Proving the ground-state spin of a wheel with 7 spokes as a hopping varies

The eight sites have one orbital each, and the 14 bonds are 1–2–…–8, 1–7, 1–8, 2–8, 3–8, 4–8, 5–8 and 6–8. The Hamiltonian is H = −Σ tᵢⱼhᵢⱼ + U Σ nᵢ↑nᵢ↓, where hᵢⱼ = Σσ (c†ᵢσ cⱼσ + h.c.) hops along a bond. The hopping tᵢⱼ is 0.3 on 1–2, 1–7, 2–3, 3–4, 4–5, 5–6 and 6–7, and 1 on the other bonds, with U = 6.

Let H(λ) be this Hamiltonian with the hopping on 1–8 multiplied by λ. E(S) is the finite model's lowest energy with eight electrons and total spin S. Which spin is lowest at each point of 0.2 ≤ λ ≤ 1?

Lower bounds are rounded down, intervals where the spin is proved are rounded inwards, and those that contain a crossing outwards. Percentages come from the printed intervals.

Values on a grid prove nothing in between, but each E is a minimum of functions linear in λ, and so is concave. It therefore lies above the chord through any two lower bounds, between their points, and below the straight line ⟨H(λ)⟩ of any one trial state, whose slope is that state's hopping energy on the scaled bonds per unit λ. The lower bounds below come from verified Cholesky factorizations (the numbers of multiplets are 720 for S = 2 and 63 for S = 3; 23 s in all), and the lines from the lowest state at each point, rounded upwards.

λ | E(2) ≥ | line above E(2) | E(3) ≥ | line above E(3) | other spins ≥
0.2 | −2.1330 | −2.1294 − 0.0174λ | −2.0771 | −2.0576 − 0.0971λ | −1.9797
0.5 | −2.1427 | −2.1187 − 0.0477λ | −2.1298 | −2.0011 − 0.2571λ | −1.9875
0.55 | −2.1452 | −2.1157 − 0.0534λ | −2.1433 | −1.9861 − 0.2857λ | −1.9896
0.56 | −2.1458 | −2.1151 − 0.0546λ | −2.1462 | −1.9829 − 0.2915λ | −1.9901
1 | −2.2012 | −1.6698 − 0.5312λ | −2.3351 | −1.7589 − 0.576λ | −2.0388

The lines above E(3) from λ = 0.56 and 1 meet at λ ≈ 0.7873, at a height of −2.2124. The nearest rival chord, under E(2), is at −2.1744 there and clears both ends too, so S = 3 on that whole interval. The points were chosen one at a time, each near the middle of a long stretch that was still open. Using every interval's chords and the lines from its two ends, they decide this much:

point added | proved | share of the range left open
0.2 and 1 | S = 2 on (0.2, 0.382); S = 3 on (0.728, 1) | 43%
0.5 | S = 2 on (0.2, 0.535); S = 3 on (0.594, 1) | 7.4%
0.55 | S = 2 on (0.2, 0.5547); S = 3 on (0.5622, 1) | 0.94%
0.56 | S = 2 on (0.2, 0.5577); S = 3 on (0.5586, 1) | 0.11%

The quintet and the septet cross somewhere in 0.5577 ≤ λ ≤ 0.5586. At λ = 0.56 their lines' slopes are −0.0546 and −0.2915, so raising λ favours the septet.